A two-dimensional donor at the focus of a hard ellipse

Let r₁ and r₂ be the distances from z = −1.5 and z = 1.5 on the axis. An electron is kept to r₁ + r₂ < 15, with ψ = 0 on the boundary and H = −½∇² − 1/r₂, in effective atomic units. Enclose E, the lowest level that is odd in y, in the continuum (y, z) plane.

Bounds are rounded outwards (lower ones down, upper ones up), as are the least and greatest ratios before they are added. Gaps come from the printed numbers.

Removing the wall gives E ≥ −2/9. The disc of radius 6 about the nucleus fits inside, so a local-energy bound in it gives E ≤ −0.2038. The disc of radius 9 contains the cavity, so a local-energy bound in it gives E ≥ −0.2211.

With ξ, η = (r₁ ± r₂)/3 and ψ = y f(ξ)g(η), 2r₁r₂(H − ε)ψ/ψ = α(ξ) + β(η), where
  αf = (1 − ξ²)f″ − 3ξf′ − (4.5εξ² + 3ξ)f,
  βg = (η² − 1)g″ + 3ηg′ + (4.5εη² − 3η)g.
For positive f and g that vanish at the wall, min α + min β ≥ 0 proves E ≥ ε, and max α + max β ≤ 0 proves E ≤ ε, since (H − ε)ψ/ψ then has one sign (Barta). Put ξ = 1 + 4t in f and η = 1 − 2t in g, with derivatives in t from now on. When a quotient's numerator and denominator are expanded in t^j(1 − t)^(n − j), it is a weighted mean of the ratios of their coefficients.

At ε = −0.27:
  αf = −(½t + t²)f″ − (0.75 + 3t)f′ − (1.785 + 2.28t − 19.44t²)f, and a finite α needs f″(1) = −(5/2)f′(1),
  f = (1 − t)(54 − 166t + 239t² − 190t³ + 82t⁴ − 15t⁵) = 54 − 220t + 405t² − 429t³ + 272t⁴ − 97t⁵ + 15t⁶,
  α = (68.61 − 14.31t − 173.625t² − 621.06t³ + 2550.49t⁴ − 3133.785t⁵ + 1628.28t⁶ − 291.6t⁷)/(54 − 166t + 239t² − 190t³ + 82t⁴ − 15t⁵),
  with ratios 68.61/54 ≈ 1.271, 465.96/212 ≈ 2.198, 1181.325/377 ≈ 3.133, 697.515/405 ≈ 1.722, 445.15/282 ≈ 1.579, 281.235/125 ≈ 2.250, 54.225/33 ≈ 1.643, 13/4 ≈ 3.250.
  βg = −(t − t²)g″ − (1.5 − 3t)g′ − (4.215 − 10.86t + 4.86t²)g,
  g = 7 − 14t + 14t² − 8t³ + 2t⁴,
  β = (−8.505 + 23.03t − 49.07t² + 97.8t³ − 115.35t⁴ + 60.6t⁵ − 9.72t⁶)/(7 − 14t + 14t² − 8t³ + 2t⁴),
  with ratios −8.505/7 ≈ −1.215, −28/28 ≈ −1.000, −61.495/49 ≈ −1.255, −38.28/48 ≈ −0.798, −13.645/27 ≈ −0.505, −8.86/8 ≈ −1.108, −1.215/1 ≈ −1.215.
Since 1.27 − 1.26 > 0, E ≥ −0.27.

At ε = −0.16:
  αf = −(½t + t²)f″ − (0.75 + 3t)f′ − (2.28 + 6.24t − 11.52t²)f,
  f = (1 − t)(26 − 55t + 56t² − 31t³ + 9t⁴ − t⁵) = 26 − 81t + 111t² − 87t³ + 40t⁴ − 10t⁵ + t⁶,
  α = (1.47 − 10.59t + 110.04t² − 372.36t³ + 535.54t⁴ − 363t⁵ + 109.92t⁶ − 11.52t⁷)/(26 − 55t + 56t² − 31t³ + 9t⁴ − t⁵),
  with ratios 1.47/26 ≈ 0.057, −0.3/127 ≈ −0.002, 77.37/272 ≈ 0.284, 70.44/334 ≈ 0.211, −13.85/255 ≈ −0.054, −18.12/121 ≈ −0.150, −1.95/33 ≈ −0.059, −0.5/4 ≈ −0.125.
  βg = −(t − t²)g″ − (1.5 − 3t)g′ − (3.72 − 8.88t + 2.88t²)g,
  g = 6 − 9t + 5t² − t³,
  β = (−8.82 + 34.76t − 65.3t² + 59.04t³ − 23.28t⁴ + 2.88t⁵)/(6 − 9t + 5t² − t³),
  with ratios −8.82/6 ≈ −1.470, −9.34/21 ≈ −0.445, −14.46/29 ≈ −0.499, −16.5/20 ≈ −0.825, −6.16/7 ≈ −0.880, −0.72/1 ≈ −0.720.
Since 0.29 − 0.44 < 0, E ≤ −0.16.

Polynomials fitted to flatten α and β do better, and are checked exactly. Numerical solutions guide the fits and each ε. The ranges are taken at ε ≈ E, and gaps are relative to the free level's binding 2/9. Degrees 2, 3 and 4 gave no enclosure.
degree | range of α | range of β | lower | upper | relative gap | seconds
6 | 0.16 | 3.8e-4 | −0.227 | −0.210 | 0.077 | 0.3
8 | 0.0039 | 2.0e-6 | −0.21521 | −0.21491 | 0.0014 | 0.2
11 | 5.9e-6 | 3.0e-10 | −0.21504098 | −0.21504054 | 2.0e-6 | 0.2
15 | 2.5e-10 | 2.2e-15 | −0.215040759448 | −0.215040759427 | 9.5e-11 | 0.2
α and β approach the separation constants 0.9887 and −0.9887 (uncertified).

Varying the wall's ξ:
wall's ξ | lower | upper
3.8 | −0.18519 | −0.18518
5 | −0.21505 | −0.21504
6.6 | −0.22150 | −0.22149
8.2 | −0.22217 | −0.22216